Entropy of the five-colouring problem on a two-dimensional net with coordination 6 and 7

The infinite net has sites A, B and C in each cell (x,y). The bonds are A–A(0,1), A–B, A–B(−1,0), A–C, A–C(0,−1), A–C(−1,−1), B–B(0,1), B–C, B–C(1,0), B–C(0,−1) and their translates, where a bare letter means cell 0. Each site has one of the colours a, b, c, d, e, and δᵢⱼ is 1 for equal colours and 0 otherwise. The Boltzmann weight has a factor (1 − δᵢⱼ) for each bond. Z sums these weights on a box of N sites with free boundaries. Bound p = lim (ln Z)/N, the entropy per site.

Bounds are rounded outwards (lower ones down, upper ones up). Gaps and percentages come from the printed numbers.

Label sublattices by y mod 2, and give the states a, b, c, d, e independent probabilities (1/2, 1/2, 0, 0, 0) on A₀ and B₁; (0, 0, 0, 0, 1) on A₁ and B₀; (0, 0, 1/2, 1/2, 0) on C, which breaks no exclusion. No state has an entropy above p, so p ≥ 0.4620.

Order the sites by y, then x, then letter, and write the weight as a product of one factor W per site, which depends on that site and on a few earlier ones, its shield. Summing over the last site turns its W into a number R(shield), and so on backwards, so each site multiplies Z by between min R and max R. Moving a positive factor from some sites in one W to their translates in another leaves p unchanged, and can make R more even. Each site is numbered 0, and its shield 1, 2, … is the first k of its list, but always includes those before the semicolon, with which it interacts.
A: B(−1,0), C(0,−1), A(0,−1), C(−1,−1); C(−1,0), B(0,−1), C(1,−1), A(1,−1), B(1,−1)
B: A, C(0,−1), B(0,−1); C(1,−1), B(−1,0), A(1,−1), C(−1,0), B(1,−1), C(2,−1)
C: B, A, B(−1,0); C(−1,0), C(1,−1), A(1,−1), C(0,−1), B(1,−1), C(−2,0)
Shield states are listed up to permuting the colours. States that break an exclusion within the shield cannot occur, and are left out.

With nothing moved, only the sites that interact with site 0 matter.
A: With the exclusion already obeyed on 2–3 and 1–4, W = (1 − δ₀₁)(1 − δ₀₂)(1 − δ₀₃)(1 − δ₀₄), so R(aabb) = R(abab) = 3, R(abcd) = 1, and otherwise R = 2.
B: With the exclusion already obeyed on 1–2 and 2–3, W = (1 − δ₀₁)(1 − δ₀₂)(1 − δ₀₃), so R(aba) = 3, R(abc) = 2.
C: With the exclusion already obeyed on 1–2 and 2–3, W = (1 − δ₀₁)(1 − δ₀₂)(1 − δ₀₃), so R(aba) = 3, R(abc) = 2.
Hence 1 × 2 × 2 ≤ e^(3p) ≤ 3 × 3 × 3, and 0.462 ≤ p ≤ 1.099.

At k = 4, move factors from 1,2 of A to 0,4 of B and 2,4 of A to 0,4 of C.
A: With the exclusion already obeyed on 2–3 and 1–4, W = (1 − δ₀₁)(1 − δ₀₂)(1 − δ₀₃)(1 − δ₀₄) · (2/3)^(δ₁₂ + δ₂₄), so R(aabc) = R(abcb) = 2×2/3 = 4/3, R(abcd) = 1, and otherwise R = 2.
B: With the exclusion already obeyed on 1–2, 2–3 and 3–4, W = (1 − δ₀₁)(1 − δ₀₂)(1 − δ₀₃) · (3/2)^δ₀₄, so R(abab) = 3, R(abac) = 3/2 + 2 = 7/2, R(abca) = R(abcb) = 2, R(abcd) = 3/2 + 1 = 5/2.
C: With the exclusion already obeyed on 1–2, 2–3 and 3–4, W = (1 − δ₀₁)(1 − δ₀₂)(1 − δ₀₃) · (3/2)^δ₀₄, so R(abab) = 3, R(abac) = 3/2 + 2 = 7/2, R(abca) = R(abcb) = 2, R(abcd) = 3/2 + 1 = 5/2.
Hence 1 × 2 × 2 ≤ e^(3p) ≤ 2 × 7/2 × 7/2, and 0.462 ≤ p ≤ 1.067.

At k = 6, move factors from 3,4 of A to 0,5 of A; 1,2 of A to 0,4 of B; 1,3 of A to 0,6 of B; 2,4 of A to 0,4 of C; 2,6 of B to 5,0 of A; 2,4 of B to 4,0 of C and 1,3 of C to 0,5 of B.
A: With the exclusion already obeyed on 2–3, 1–4, 1–5, 2–6 and 3–6, W = (1 − δ₀₁)(1 − δ₀₂)(1 − δ₀₃)(1 − δ₀₄) · (3/2)^(−δ₂₄ − δ₃₄) · (1/2)^(δ₁₂ + δ₁₃), so R(abcbba) = R(abcbbd) = R(abcbca) = R(abcbcd) = R(abcbda) = R(abcbdd) = R(abcbde) = R(abccba) = R(abccbd) = R(abccca) = R(abcccd) = R(abccda) = R(abccdd) = R(abccde) = 2×2/3 = 4/3, and otherwise R = 1.
B: With the exclusion already obeyed on 1–2, 2–3, 3–4, 1–5, 3–6 and 4–6, W = (1 − δ₀₁)(1 − δ₀₂)(1 − δ₀₃) · 2^(δ₀₄ + δ₀₆) · (3/2)^(δ₀₅ + δ₂₄ + δ₂₆). The 36 sums run from R(abcabb) = 2×3/2 = 3 to R(ababcc) = 9/2 + 2×3/2 = 15/2.
C: With the exclusion already obeyed on 1–2, 2–3, 3–4 and 5–6, W = (1 − δ₀₁)(1 − δ₀₂)(1 − δ₀₃) · (3/2)^(−δ₁₃), and R = 3×2/3 = 2 always.
Hence 1 × 3 × 2 ≤ e^(3p) ≤ 4/3 × 15/2 × 2, and 0.597 ≤ p ≤ 0.999.

Next, arbitrary moved factors are optimized for each side separately, the lower one by a local search. The upper bound is then the Markov entropy decomposition, which replaces the entropy per site by that of a site given its shield. Gaps are relative to Δ ≈ 0.774, the midpoint of the best bounds.
k | shield states | p ≥ | p ≤ | gap/Δ | time
3 | 11 | 0.462 | 1.099 | 82% | 0.06 s
4 | 17 | 0.462 | 1.037 | 74% | 0.07 s
5 | 55 | 0.462 | 0.955 | 64% | 0.08 s
6 | 148 | 0.616 | 0.850 | 30% | 0.1 s
7 | 480 | 0.648 | 0.837 | 24% | 0.2 s
8 | 1,376 | 0.727 | 0.824 | 13% | 2 s
9 | 5,440 | 0.730 | 0.817 | 11% | 5 s

Adding B(0,−1) for A, A(1,−1) for B and A(1,−1) for C at k = 6 divides the gap by 2.1, while adding C(1,−1) for B and C(−1,0) for C at k = 4 removes 9.7% of it. The table's lower bounds first beat the product state's at k = 6. The Bethe approximation, 0.8656, lies 6.3% of Δ above the best upper bound. At k = 7, the upper bound is 1.099 with nothing moved, no better with one-site factors, 0.854 with pairs, 0.849 with triples, 0.838 with four-site factors and 0.837 with all.